Order of two Bloch levels at Γ in a body-centred orthorhombic lattice with space group Ibca

A particle in the infinite continuum has H = −∇² + V, with

V = −2 C₁ − 1.5 C₂
C₁ = cos x sin y sin 2z
C₂ = sin 2x cos y sin z

The coordinates are the phases bᵢ·r of the conventional cell's reciprocal basis, so ∇² = ∂x² + 1.5∂y² + 0.5∂z², with energies in units of ħ²b₁²/2m. Reciprocal vectors G = (h, j, l) have integer entries with h + j + l even, and |G|² = h² + 1.5j² + 0.5l².

At Bloch vector k = (0, 0, 0), sector A is even under (x, y, z) → (−x + π, y, −z), and odd under (−x, y, z + π) and (x + π, −y, z). Sector B is even under (−x, y, z + π), and odd under (−x, −y + π, z) and (x, y + π, −z). Bound their lowest levels, E_A and E_B, and Δ = E_B − E_A.

Bounds are rounded outwards (lower ones down, upper ones up). Percentages and bounds on Δ come from the printed numbers.

Term by term V ≥ −(2×1 + 1.5×1) = −3.5, and subdividing the cell proves V ≥ v = −2.01.

Sector A has symmetrized waves of kinetic energy 1.5, 2, 2.5, …, of which 13 are needed.

function | kinetic energy t | mean square
f₁ = cos x sin z | 1.5 | 1/4
f₂ = sin y cos z | 2 | 1/4
f₃ = sin x cos y | 2.5 | 1/4
f₄ = sin x cos y cos 2z | 4.5 | 1/8
f₅ = cos x sin 3z | 5.5 | 1/4
f₆ = cos 2x sin y cos z | 6 | 1/8
f₇ = sin y cos 3z | 6 | 1/4
f₈ = cos x cos 2y sin z | 7.5 | 1/8
f₉ = cos 2x sin y cos 3z | 10 | 1/8
f₁₀ = sin 3x cos y | 10.5 | 1/4
f₁₁ = cos x cos 2y sin 3z | 11.5 | 1/8
f₁₂ = sin 2x sin 2y sin 2z | 12 | 1/8
f₁₃ = sin 3x cos y cos 2z | 12.5 | 1/8

C₁f₁ = (1/4) f₂ + (1/4) f₆ − (1/4) f₇ − (1/4) f₉
C₂f₁ = (1/4) f₃ − (1/4) f₄ + (1/4) f₁₀ − (1/4) f₁₃
Vf₁ = −0.5 f₂ − 0.375 f₃ + 0.375 f₄ − 0.5 f₆ + 0.5 f₇ + 0.5 f₉ − 0.375 f₁₀ + 0.375 f₁₃
C₁f₂ = (1/4) f₁ + (1/4) f₅ − (1/4) f₈ − (1/4) f₁₁
C₂f₂ = (1/4) f₁₂
Vf₂ = −0.5 f₁ − 0.5 f₅ + 0.5 f₈ + 0.5 f₁₁ − 0.375 f₁₂

So f₁ has energy θ = 1.5, and squared couplings (after normalization) w₂ = 0.5² = 0.25, w₃ = 0.375² = 0.140625, w₄ = 0.375²/2 = 0.0703125, w₆ = 0.5²/2 = 0.125, w₇ = 0.5² = 0.25, w₉ = 0.5²/2 = 0.125, w₁₀ = 0.375² = 0.140625 and w₁₃ = 0.375²/2 = 0.0703125. Orthogonal to f₁ and f₂, H ≥ t + v ≥ 2.5 − 2.01 = 0.49. So E = 0.32 is a lower bound if the Schur complement of H − E on f₁ and f₂ is nonnegative. Each other function lowers that by at most the product of its couplings over t + v − E, which leaves 1/4 × [[a, b], [b, c]], with
a = 1.18 − 0.140625/0.17 − 0.0703125/2.17 − 0.375/3.67 − 0.125/7.67 − 0.140625/8.17 − 0.0703125/10.17 ≥ 0.177
c = 1.68 − 0.25/3.17 − 0.125/5.17 − 0.125/9.17 − 0.0703125/9.67 ≥ 1.556
b = −0.5
As a > 0 and ac ≥ b², E_A ≥ 0.32. From above, f₁ + u f₂ has energy (1.5 − u + 2 u²)/(1 + u²), and u = 0.62 gives E_A ≤ 1.20.

Sector B starts at t = 1.5, 2.5, 4.5, …, of which twelve are needed.

function | t | mean square
g₁ = sin x sin z | 1.5 | 1/4
g₂ = cos x cos y | 2.5 | 1/4
g₃ = cos x cos y cos 2z | 4.5 | 1/8
g₄ = sin 2x sin y cos z | 6 | 1/8
g₅ = sin x cos 2y sin z | 7.5 | 1/8
g₆ = sin 2y sin 2z | 8 | 1/4
g₇ = sin 3x sin z | 9.5 | 1/4
g₈ = sin 2x sin y cos 3z | 10 | 1/8
g₉ = cos 3x cos y | 10.5 | 1/4
g₁₀ = cos 2x sin 2y sin 2z | 12 | 1/8
g₁₁ = cos 3x cos y cos 2z | 12.5 | 1/8
g₁₂ = sin 3x cos 2y sin z | 15.5 | 1/8

C₁g₁ = (1/4) g₄ − (1/4) g₈
C₂g₁ = (1/4) g₂ − (1/4) g₃ − (1/4) g₉ + (1/4) g₁₁
Vg₁ = −0.375 g₂ + 0.375 g₃ − 0.5 g₄ + 0.5 g₈ + 0.375 g₉ − 0.375 g₁₁
C₁g₂ = (1/4) g₆ + (1/4) g₁₀
C₂g₂ = (1/4) g₁ + (1/4) g₅ + (1/4) g₇ + (1/4) g₁₂
Vg₂ = −0.375 g₁ − 0.375 g₅ − 0.5 g₆ − 0.375 g₇ − 0.5 g₁₀ − 0.375 g₁₂

Here θ = 1.5, and w₂ = 0.375² = 0.140625, w₃ = 0.375²/2 = 0.0703125, w₄ = 0.5²/2 = 0.125, w₈ = 0.5²/2 = 0.125, w₉ = 0.375² = 0.140625 and w₁₁ = 0.375²/2 = 0.0703125. Keeping g₁ and g₂, with E = 1.23 below 4.5 − 2.01:
a = 0.27 − 0.0703125/1.26 − 0.125/2.76 − 0.125/6.76 − 0.140625/7.26 − 0.0703125/9.26 ≥ 0.123
c = 1.27 − 0.0703125/4.26 − 0.25/4.76 − 0.140625/6.26 − 0.125/8.76 − 0.0703125/12.26 ≥ 1.158
b = −0.375
As a > 0 and ac ≥ b², E_B ≥ 1.23. From above, g₁ + u g₂ has energy (1.5 − 0.75 u + 2.5 u²)/(1 + u²), and u = 0.33 gives E_B ≤ 1.38.

So far 0.03 ≤ Δ ≤ 1.06, which already puts A lower. Now let P project on a sector's n functions of least kinetic energy, listed above or not. Ritz's upper bound ignores the rest. Schur's lower bound keeps the couplings to them, but lowers V to −2.01 among them. Aronszajn's lowers W = V + 2.01 ≥ 0 to WP(PWP)⁻¹PW, and also bounds the second level, which Temple's inequality needs.

sector | n | Ritz (upper) | Schur | Aronszajn | Temple | (upper − best lower)/splitting | time
A | 1 | 1.50 | −0.20 | −0.05 | no bound | 531% | 4 ms
A | 3 | 1.12 | 0.92 | 0.94 | 0.30 | 62% | 4 ms
A | 7 | 1.034 | 0.985 | 0.988 | 0.685 | 16% | 4 ms
A | 17 | 0.9962 | 0.9949 | 0.9950 | 0.9810 | 0.41% | 5 ms
A | 38 | 0.995179 | 0.995139 | 0.995139 | 0.994282 | 0.014% | 7 ms
A | 90 | 0.99514224 | 0.99514220 | 0.99514220 | 0.99514111 | 1.4×10⁻⁵% | 18 ms
B | 1 | 1.50 | 0.35 | 0.42 | no bound | 370% | 4 ms
B | 3 | 1.355 | 1.259 | 1.265 | 0.922 | 31% | 4 ms
B | 7 | 1.326 | 1.277 | 1.278 | 1.028 | 16% | 4 ms
B | 16 | 1.28773 | 1.28691 | 1.28693 | 1.27873 | 0.27% | 5 ms
B | 36 | 1.287067 | 1.287020 | 1.287021 | 1.286163 | 0.016% | 7 ms
B | 86 | 1.28702416 | 1.28702411 | 1.28702411 | 1.28702257 | 1.7×10⁻⁵% | 18 ms

Hence 0.29188187 ≤ Δ ≤ 0.29188196, and A is lower. Among all the levels at this k (uncertified), E_A is band 2 and E_B is band 4.

First-order perturbation theory gives Δ = 0, missing the splitting. Second order gives 1.5 − 0.25/0.5 − 0.140625/1 − 0.0703125/3 − 0.375/4.5 − 0.125/8.5 − 0.140625/9 − 0.0703125/11 ≈ 0.71588 for A, which is provably too low, by about 96% of |Δ|. For B it gives 1.5 − 0.140625/1 − 0.0703125/3 − 0.125/4.5 − 0.125/8.5 − 0.140625/9 − 0.0703125/11 ≈ 1.27144, which is provably too low, by about 5.3% of |Δ|.

Against E_B ≈ 1.2870, at n = 7 the Ritz value, 1.3253, is 0.0383 too high and the Schur bound, 1.2770, is 0.0100 too low. The omitted part of the state has mean kinetic energy 11 and mean potential −0.1 (uncertified), where the bound assumes −2.01. Giving every omitted function the least of their kinetic energies, 9.5, makes the Schur bound 1.2681, which multiplies its error by 1.9. Using the floor −3.5 instead makes the Schur bound 1.2645, which multiplies its error by 2.3.